The mixture A₂BC in a three-dimensional trap, with Coulomb forces

Two bosons A of mass 2, one particle B of mass 3 and one particle C of mass 6 move in ℝ³, each with p²/2m + ½mx² (ħ = ω = 1). A pair at distance r has V = 0.5/r for AA, V = 1.5/r for AB, V = 0.5/r for AC and V = 1.5/r for BC. E is the ground-state energy.

Bounds, including those on the pairs' levels, are rounded outwards (lower ones down, upper ones up). The gap and its percentage come from the printed numbers.

The total mass is 4 + 3 + 6 = 13. Post's identity makes H − 3/2 a sum of pair terms ½wp² + ½kr² + V, with k = mm′/13 and w = (m + m′)²/(13mm′). Bazley's projection certifies their levels.
pair | number | k | w | √(wk) | first order | level ≥
AA | 1 | 4/13 | 4/13 | 0.30769 | 0.4615 + 0.5642 | 0.9321
AB | 2 | 6/13 | 25/78 | 0.3846 | 0.5769 + 1.8541 | 1.8679
AC | 2 | 12/13 | 16/39 | 0.6154 | 0.9231 + 0.6910 | 1.5357
BC | 1 | 18/13 | 9/26 | 0.6923 | 1.0385 + 2.3937 | 2.8273
So E ≥ 1.5 + 0.9321 + 2 × 1.8679 + 2 × 1.5357 + 2.8273 = 12.0666.

The internal kinetic energy of A₂ can be reshared, since any normalized mix of pᵢ − P/N, pⱼ − P′/N′ and two species' relative momentum is conjugate to r, with P and P′ their total momenta. A share s from N bosons of total mass M gives like pairs w = 4s/M, and n unlike pairs √w = Σ√(s(N − 1)²/Mn) + √((M + M′)²/13MM′n). A gives 0.29 (was 4/13) to AA, 0.18 (was 3/13) to AB and 0.53 (was 6/13) to AC (0.75 s to optimize).
pair | w, rounded down | √(wk) | first order | level ≥
AA | 0.29 × 1 ≥ 0.29000 | 0.2987 | 0.4481 + 0.5726 | 0.9225
AB | [√(0.18 × 1/8) + √(49/312)]² ≥ 0.29844 | 0.3711 | 0.5567 + 1.8875 | 1.8551
AC | [√(0.53 × 1/8) + √(25/156)]² ≥ 0.43258 | 0.6319 | 0.9479 + 0.6819 | 1.5549
BC | 9/26 ≥ 0.34615 | 0.6923 | 1.0385 + 2.3937 | 2.8273
Now E ≥ 1.5 + 0.9225 + 2 × 1.8551 + 2 × 1.5549 + 2.8273 = 12.0698.

From above take exp(−½Σar²), with a = 0.2 for AA, 0.11 for AB, 0.73 for AC and 0.71 for BC. A pair has ⟨r²⟩ = (3/2)R and ⟨1/r⟩ = 2/√(πR), where R is its resistance in a network of conductances a. Modes within A have stiffness 2 × 0.2 + 1 × 0.11 + 1 × 0.73 = 1.24. Energies are rounded up.
pair | R | (3/4)a(1/m + 1/m′) | (3/4)kR | ⟨V⟩ | all such pairs
AA | 2/1.24 ≈ 1.613 | 0.1500 | 0.3723 | 0.4443 | 0.9666
AB | (1/2)/1.24 + 1/0.6977 ≈ 1.8365 | 0.0688 | 0.6358 | 1.2490 | 3.9072
AC | (1/2)/1.24 + 1/1.628 ≈ 1.0175 | 0.3650 | 0.7045 | 0.5594 | 3.2578
BC | 1/0.90119 ≈ 1.10964 | 0.2663 | 1.1524 | 1.6068 | 3.0255
With the centre of mass, E ≤ 12.6571.

So 12.0698 ≤ E ≤ 12.6571. The gap 0.5873 is 10% of the trial state's Σ|⟨V⟩| = 5.67, and resharing gained little. Gaussians of the unrounded widths overshoot the reshared levels by totals of 0.0289 for AA, 0.3032 for AB, 0.0557 for AC and 0.1659 for BC, leaving 0.0336 for the trial state's extra kinetic energy and rounding.

Scaling every V gives:
V for AB | A's share to AB | Post | reshared | upper
0.3/r | 0.18 | 7.487 | 7.489 | 7.536
6/r | 0.21 | 23.605 | 23.605 | 26.427